6 + 4 unequal charges on the sphere S² with the Gaussian core exp(−3r²)

10 classical particles lie on the unit sphere in ℝ³: 6 of kind A with charge q = 1 and 4 of kind B with charge q = 2. A pair at chord distance r has the energy qq′ times exp(−3r²). Enclose the lowest total energy E₀.

Bounds are rounded outwards (lower ones down, upper ones up). Unless stated otherwise, gaps come from the printed bounds, and shares of the gap are rounded so that they add up.

With t = x·y = 1 − r²/2, two unit charges have f(t) = exp(6t − 6). The zonal polynomials of S² are P₁ = t, P₂ = (3t² − 1)/2, P₃ = (5t³ − 3t)/2, P₄ = (35t⁴ − 30t² + 3)/8, … By the addition theorem, Σ_ij z_i z_j P_k(t_ij) ≥ 0 for any weights z.

First take z = q. Then any h = Σ c_k P_k ≤ f with c₁, c₂, … ≥ 0 gives E₀ ≥ [196c₀ − 22h(1)]/2, as Σq = 14 and Σq² = 22. That is the Delsarte–Yudin problem for M = 98/11 ≈ 8.909 equal particles. If their low multipoles vanished, a particle's partners would have Σ t^j = M⟨t^j⟩ − 1, with the uniform average ⟨t^j⟩, that is −1, 1.9697, −1, 0.7818, … The best h of degree m touches f at the nodes t of their Gauss or Radau rule, with weights w, and proves 11 Σ w f. The table uses the unrounded t and w.
m | t (w) | f(t) | lower bound
1 | −0.126 (7.91) | 0.001161 | 0.100
2 | −1 (1.85), 0.140 (6.06) | 6.144×10⁻⁶, 0.005754 | 0.383
3 | −0.693 (3.33), 0.285 (4.58) | 3.886×10⁻⁵, 0.01372 | 0.692

A single h touches f at the same t for all pairs, whatever their charges. Instead give pairs of the kinds a and b their own h_ab = c_ab + Σ G_k[a, b] P_k ≤ f. If the matrices G_k are positive semidefinite, each multipole term T_k = ½ Σ_ij q_i q_j G_k[a_i, a_j] P_k(t_ij) is nonnegative, and E is a constant plus Σ_pairs qq′(f − h_ab) + Σ T_k. A certificate of degree 4, checked in interval arithmetic, is
h_AA = 0.046488 + 0.11418 P₁ + 0.11717 P₂ + 0.07395 P₃ + 0.02447 P₄
h_AB = 0.033731 + 0.0786 P₁ + 0.0752 P₂ + 0.04098 P₃ + 0.01047 P₄
h_BB = 0.023963 + 0.05411 P₁ + 0.04827 P₂ + 0.02271 P₃ + 0.00448 P₄
The G_k pass an exact positivity test, with determinants 3.2×10⁻⁷, 7.6×10⁻⁷, 4.4×10⁻⁸, 4.7×10⁻⁹. The constant is qq′c_ab for each pair, less ½q² Σ_k G_k[a, a] for each particle:
E₀ ≥ 15 × 0.046488 + 48 × 0.033731 + 24 × 0.023963 − 3 × 0.32977 − 8 × 0.12957 = 0.86565.

Semidefinite programs give the best certificates. The middle columns are the dual optimum's nearest shell with at least 0.05 partners, as t (partners), and are uncertified.
degree | A around A | A around B | B around B | lower bound | seconds
1 | −0.064 (5) | −0.117 (6) | −0.171 (3) | 0.105 | 0.09
2 | 0.233 (4.23) | 0.154 (4.1) | 0.077 (2.68) | 0.416 | 0.1
4 | 0.469 (2.38) | 0.321 (3.23) | 0.203 (1.9) | 0.8658 | 0.2
5 | 0.461 (2.49) | 0.325 (3.11) | 0.212 (1.94) | 0.8667 | 0.2
9 | 0.459 (2.71) | 0.33 (2.77) | 0.211 (2.19) | 0.8709 | 0.4
16 | 0.459 (2.71) | 0.33 (2.77) | 0.211 (2.19) | 0.8709 | 0.7

The best of 800 numerical descents (point group C2v) has its nearest pairs in these ranges (up to four in a row).
pairs | t (partners) | energy of all such pairs
A around A | 0.53 to 0.49 (2.33), 0.005 (1.33), −0.36 (0.67), −0.83 (0.67) | 0.3682
A around B | 0.38 (1), 0.3 (1), 0.22 (0.5), −0.55 (1) | 0.3483
B around B | 0.23 to 0.21 (2.5), −0.82 (0.5) | 0.1925
So 0.8709 ≤ E₀ ≤ 0.9090. Relative to the upper bound, the gap is 24% with a single h of degree 3, and with matrices 88% at degree 1, 54% at 2, 4.8% at 4, 4.7% at 5, 4.2% at 9 and 4.2% at 16.

From unrounded values, the last gap comes from f − h on AA pairs (66%), f − h on AB pairs (18%), T₇ (5%), T₂ (4%) and other terms, each no larger (7% in all). In the degree-16 certificate, the top eigenvectors of G₁, G₂, …, times the charges, weight a B 1.38, 1.28, 1.1, 0.76 times as much as an A, against the charge ratio 2.